Free energy of the spin-½ transverse-field Ising ferromagnet on the PtS net at T = 2

The infinite PtS net has sites A, B, C and D in each cell (x,y,z). The bonds are A–B, A–B(−1,0,0), A–D(0,0,−1), A–D(−1,0,−1), B–C, B–C(0,−1,0), C–D, C–D(0,1,0) and their translates, where a bare letter means cell 0. Each site has Pauli matrices X, Y, Z, and H is the sum of −XᵢXⱼ over bonds and −4 Zᵢ over sites. Bound f = −T ln tr e^(−H/T) per site.

Bounds are rounded outwards (lower ones down, upper ones up). Gaps and their scale Δ come from the printed numbers, and Δ is rounded up.

Cover the lattice with copies of a tile of N sites. The product of their Gibbs states gives Nf ≤ −T ln tr e^(−H_tile/T) + ⟨cut bonds⟩ (Gibbs–Bogoliubov). For a lower bound, put bonds related by H's symmetries in one class, and divide each coupling in the tile by the share of its class that the tiles keep. H is then the mean of that tiling's symmetric images, and as f is concave in H, Nf is at least the scaled tile's free energy.

The tile 1 = A, 2 = B, 3 = C, 4 = D has these levels.
even number of ↓: the characteristic polynomial has the factor E⁶ − 267E⁴ + 1299E² − 9, and the levels are −16.188, −2.225, −1, −0.083, 0.083, 1, 2.225, 16.188
odd number of ↓: −9.748, −8.665, −7.440, −6.523, 6.523, 7.440, 8.665, 9.748
With them unrounded, the trace is e^(8.094) + e^(4.87) + e^(4.33) + e^(3.72) + e^(3.26) + … ≈ 3556.4, and the cut bonds average zero, so f ≤ −4.0882. Scaling 1–2, 2–3, 3–4 by 8/3 makes the trace e^(8.6719) + e^(6.583) + e^(4.96) + e^(3.42) + e^(2.88) + … ≈ 6768, so f ≥ −4.4100.

These are the bounds from the most compact tiles found, with times that leave out that search.
N | bonds kept | f ≥ | f ≤ | time
4 | 3 of 8 | −4.4100 | −4.0882 | 0.01 s
8 | 9 of 16 | −4.3056 | −4.1164 | 0.03 s

Now order the sites by z, then y, then x, then letter. Give each a shield, a few earlier sites, and let h be its bonds to earlier sites plus its field. By strong subadditivity, f is at least the mean over sites of ⟨h⟩ − T[S(site and shield) − S(shield)]. Each term alone is at least −T ln λmax(R), where R is e^(−h/T) traced over the site.
A has the earlier neighbours B(−1,0,0), D(0,0,−1), D(−1,0,−1), and R has eigenvalues 7.985 (×6), 12.26 (×2). Its shield then grows by C(0,−1,0).
B has the earlier neighbours A, C(0,−1,0), and R has eigenvalues 7.524 (×2), 9.463 (×2). Its shield then grows by D(1,0,−1), D(0,0,−1).
C has the earlier neighbour B, and R = 7.985. Its shield then grows by C(0,−1,0), D(0,1,−1), D(−1,0,0).
D has the earlier neighbours C, C(0,−1,0), and R has eigenvalues 7.524 (×2), 9.463 (×2). Its shield then grows by D(−1,0,0), C(1,−1,0).
So −(1/2) ln(12.26 × 9.463 × 7.985 × 9.463) gives f ≥ −4.54. The Markov entropy decomposition instead minimizes that mean over density matrices that agree wherever their images under H's symmetries overlap, with shields grown to k sites. Its gap to the best tiling's f ≤ −4.1164 is given relative to Δ = 2.82, the most that the best lower bound lets f lie below −T ln 2.
k | unknown averages | f ≥ | gap/Δ | time
1 | 73 | −4.2483 | 4.7% | 0.2 s
2 | 73 | −4.2342 | 4.2% | 0.2 s
3 | 202 | −4.2207 | 3.7% | 0.5 s
4 | 912 | −4.2004 | 3.0% | 4 s

These are some uncertified averages in the density matrices that attain those bounds.
average | k = 1 | k = 2 | k = 4
⟨XX⟩ on A, B | 0.248 | 0.232 | 0.191
⟨Z⟩ on A | 0.876 | 0.890 | 0.906
⟨Z⟩ on B | 0.879 | 0.883 | 0.906
⟨XX⟩ on B(−1,0,0), D(0,0,−1) | 0.292 | 0.283 | 0.118
⟨XX⟩ on B(−1,0,0), D(−1,0,−1) | 0.292 | 0.283 | 0.093
⟨XX⟩ on D(0,0,−1), D(−1,0,−1) | 0.292 | 0.283 | 0.079
⟨XX⟩ on A, C(0,−1,0) | 0.331 | 0.306 | 0.116
⟨XX⟩ on C, C(0,−1,0) | 0.331 | 0.138 | 0.095

For comparison, the high-temperature series −T ln 2 − 9T⁻¹ + (95/3)T⁻³ is no bound. It is set beside the bounds on f here.
T | k = 3 ≥ | tiles ≤ | series
8 | −6.651 | −6.566 | −6.608
4 | −4.704 | −4.592 | −4.528
2 | −4.221 | −4.116 | −1.928
1 | −4.182 | −4.072 | 21.974
1/2 | −4.201 | −4.071 | 234.987